Free energy of a spin-1 Heisenberg cluster of seven sites

Quantum spins a, b, c, d, e, f, g of size 1 have H = ΣJ S·S′ = a·b + a·c + a·d + a·e + a·f + 2 (b·c + b·d + c·d + c·g). With ħ and Boltzmann's constant 1, bound F = −T ln Z at T = 3.

Bounds are rounded outwards (lower ones down, upper ones up), and the gaps between them come from the printed numbers.

There are 3⁷ = 2187 states. With X = S(S + 1) = 2, the means mₙ of Hⁿ over them are m₁ = 0, m₂ = ΣJ²XX′/3 = (5×2² + 4×4×2²)/3 = 28 and, with four triangles, abc, abd, acd and bcd, m₃ = (2/3)ΣΠ(JX) − ΣJ³XX′/6 = (2/3)(3×16 + 64) − 148/6 = 50. Exact integer traces give the next ones as 18008/9, 75050/9, 1798408/9, 100269274/81.

Adding angular momenta, a·(b + c + d + e + f) ≥ −6, 2 (b·c + b·d + c·d) ≥ −6 and 2 c·g ≥ −4, so H ≥ −16. Parallel spins give the ceiling 13.

Z/2187 is the mean over the spectrum of φ(x) = exp(−(1/3)x), whose derivatives alternate in sign. A Gauss, Radau or Lobatto rule replaces the spectrum by a few weighted nodes with the same first K moments. It fixes none, one or both of those two ends as nodes, and the others are the roots of an orthogonal polynomial. By Hermite's remainder it overestimates Z if it has a node at −16, and otherwise underestimates it.
K = 2: Radau gives (7/71) φ(−16) + (64/71) φ(7/4) ≈ 20.421 + 0.503, so F ≥ −32.194.
   Radau gives (169/197) φ(−28/13) + (28/197) φ(13) ≈ 1.7588 + 0.0019, so F ≤ −24.767.
K = 3: Lobatto gives 0.041414 φ(−16) + 0.8585 φ(−67/90) + 0.1001 φ(13) ≈ 8.578 + 1.100 + 0.001, so F ≥ −29.881.
   Gauss, from the roots of 14x² − 25x − 392, gives 0.58319 φ(−4.4734) + 0.4168 φ(6.259) ≈ 2.5906 + 0.0517, so F ≤ −25.985.
K = 4: Radau, from the roots of 16164x² − 69458x − 381553, gives 0.014594 φ(−16) + 0.67000 φ(−3.1638) + 0.3154 φ(7.461) ≈ 3.023 + 1.923 + 0.026, so F ≥ −27.883.
   Radau, from the roots of 14841x² + 39463x − 273470, gives 0.408659 φ(−5.82333) + 0.539633 φ(3.16428) + 0.0517084 φ(13) ≈ 2.847 + 0.188 + 0.001, so F ≤ −26.402.
K = 5: Lobatto, from the roots of x² + 0.33781x − 20.155, gives 0.006364 φ(−16) + 0.50700 φ(−4.6615) + 0.4450 φ(4.324) + 0.04163 φ(13) ≈ 1.318 + 2.398 + 0.105 + 0.001, so F ≥ −27.094.
   Gauss, from the roots of x³ − 2.985x² − 66.13x + 33.58, gives 0.2611 φ(−7.058) + 0.5759 φ(0.4984) + 0.1630 φ(9.545) ≈ 2.745 + 0.488 + 0.007, so F ≤ −26.597.
K = 6: Radau, from the roots of x³ − 5.6593x² − 54.638x + 96.706, gives 0.00256965 φ(−16) + 0.34785 φ(−6.0393) + 0.51907 φ(1.5830) + 0.1305 φ(10.12) ≈ 0.5322 + 2.6042 + 0.3062 + 0.0045, so F ≥ −26.784.
   Radau, from the roots of x³ + 2.35486x² − 51.9311x − 64.8159, gives 0.17729 φ(−7.8935) + 0.54322 φ(−1.2157) + 0.2519 φ(6.754) + 0.02756 φ(13) ≈ 2.4626 + 0.8146 + 0.0265 + 0.0004, so F ≤ −26.656.

Twenty traces took 4 s. Gaps are relative to −T ln 2187 − F, which is 3.61 at the last row's midpoint, and K = 11 is skipped.
K | F ≥ | F ≤ | gap
6 | −26.784 | −26.656 | 3.5%
7 | −26.709 | −26.676 | 0.91%
8 | −26.6883 | −26.6816 | 0.19%
9 | −26.6842 | −26.6828 | 0.039%
10 | −26.68337 | −26.68311 | 0.0072%
12 | −26.6831793 | −26.6831728 | 0.00018%
13 | −26.68317492 | −26.68317404 | 2.4×10⁻⁵%
For the lower bound at K = 6, the bond-by-bond floor −26 gives −27.142, and the floor −11.43 from a certified diagonalization gives −26.717.

The susceptibility has χT = tr M²e^(−H/T)/Z, with M = ΣSᶻ. The same rules bound that trace, on the spectrum weighted by M², and it is divided by the opposite bound on Z. The mean of M² over all states is ΣX/3 = 14/3, that of M²H is (2/9)ΣJXX′ = 104/9, and higher powers of H give 4684/27, 32540/27, 1306700/81, 37097228/243. With K = 12:
T | F ≥ | F ≤ | χT ≥ | χT ≤
12 | −93.386 | −93.385 | 3.847 | 3.848
6 | −48.208 | −48.207 | 3.275 | 3.276
3 | −26.684 | −26.683 | 2.585 | 2.586
3/2 | −17.202 | −17.196 | 1.95 | 1.98
3/4 | −14.09 | −13.48 | 0.67 | 4.66